Bazley's bounds for two charged anyons with statistics parameter 1/4 in a trap

Two anyons in a plane gain the phase exp(iπα), α = 1/4, on exchange, and their wavefunction vanishes at contact. They have H = ½(p₁² + p₂² + r₁² + r₂²) + V in oscillator units, with V = 2/r at distance r. E is the lowest level with relative angular momentum α and an unexcited centre of mass.

Bounds are rounded outwards (lower ones down, upper ones up). Gaps and other percentages come from the printed numbers.

Write the state as f(r) times the free r^(1/4) exp(−r²/4). On f, H = 9/4 + K + V, and means ⟨…⟩ have the weight r^(3/2) exp(−r²/2). Here Krᵏ = k rᵏ − k(k + 1/2) rᵏ⁻², so Kr² = −5 + 2r². ⟨Krᵏ⟩ = 0 and ⟨r⟩ = μ = √2 Γ(7/4)/Γ(5/4) ≈ 1.433966 give ⟨r⁻¹⟩ = (2/3)μ, ⟨r²⟩ = 5/2, ⟨r³⟩ = (7/2)μ, ⟨r⁴⟩ = 45/4 and ⟨r⁵⟩ = (77/4)μ.

K has eigenfunctions f₀ = 1 and f₁ = 1 − (2/5)r², at 0 and 2, and ⟨f₁²⟩ = ⟨1 − (4/5)r² + (4/25)r⁴⟩ = 1 − 2 + 9/5 = 4/5. If P projects on the first n, Schwarz's inequality gives Bazley's V ≥ P(PV⁻¹P)⁻¹P. K plus this smaller operator is an n × n matrix with all other levels untouched, so its levels are lower bounds. V⁻¹ = r/2 needs
⟨f₀|r|f₀⟩ = ⟨r⟩ = μ
⟨f₀|r|f₁⟩ = ⟨r − (2/5)r³⟩ = μ − (7/5)μ = −(2/5)μ
⟨f₁|r|f₁⟩ = ⟨r − (4/5)r³ + (4/25)r⁵⟩ = μ − (14/5)μ + (77/25)μ = (32/25)μ.
Normalized, V⁻¹ ≈ [[0.7170, −0.3206], [−0.3206, 1.147]], which is inverted before rounding.
n = 1 gives the level 2/(μ) ≈ 1.395 < 2, so E − 9/4 ≥ 1.394.
For n = 2, inverting and adding K gives [[1.594, 0.446], [0.446, 2.996]], with lowest eigenvalue 2.295 − √(0.701² + 0.446²) ≈ 1.464 < 4, so E − 9/4 ≥ 1.464.

From above, ⟨1/r − (2/5)r⟩ = (2/3)μ − (2/5)μ = (4/15)μ and ⟨1/r − (4/5)r + (4/25)r³⟩ = (2/3)μ − (4/5)μ + (14/25)μ = (32/75)μ give the Ritz matrix [[1.912, 0.855], [0.855, 3.530]], with lowest eigenvalue 2.721 − √(0.809² + 0.855²) ≈ 1.544. Here are the bounds on E − 9/4, with gaps relative to V's shift of this level, about 1.51.
n | lower | upper | gap
1 | 1.394 | 1.912 | 34%
2 | 1.464 | 1.544 | 5.3%
4 | 1.488 | 1.523 | 2.3%
8 | 1.500 | 1.517 | 1.1%
16 | 1.5059 | 1.5141 | 0.54%
32 | 1.5090 | 1.5134 | 0.29%
The last step divides the gap by 0.54/0.29 ≈ 1.9 ≈ 2^0.9, and 88% of the rest is the lower bound's, measured from the middle of the final enclosure. Even functions miss the cusp f′(0)/f(0) = 4/3. Inner projections and Rayleigh–Ritz on 6 powers of r, odd ones included (20 ms), give 1.5128540130 ≤ E − 9/4 ≤ 1.5128540209. Altogether 3.7628540130 ≤ E ≤ 3.7628540209.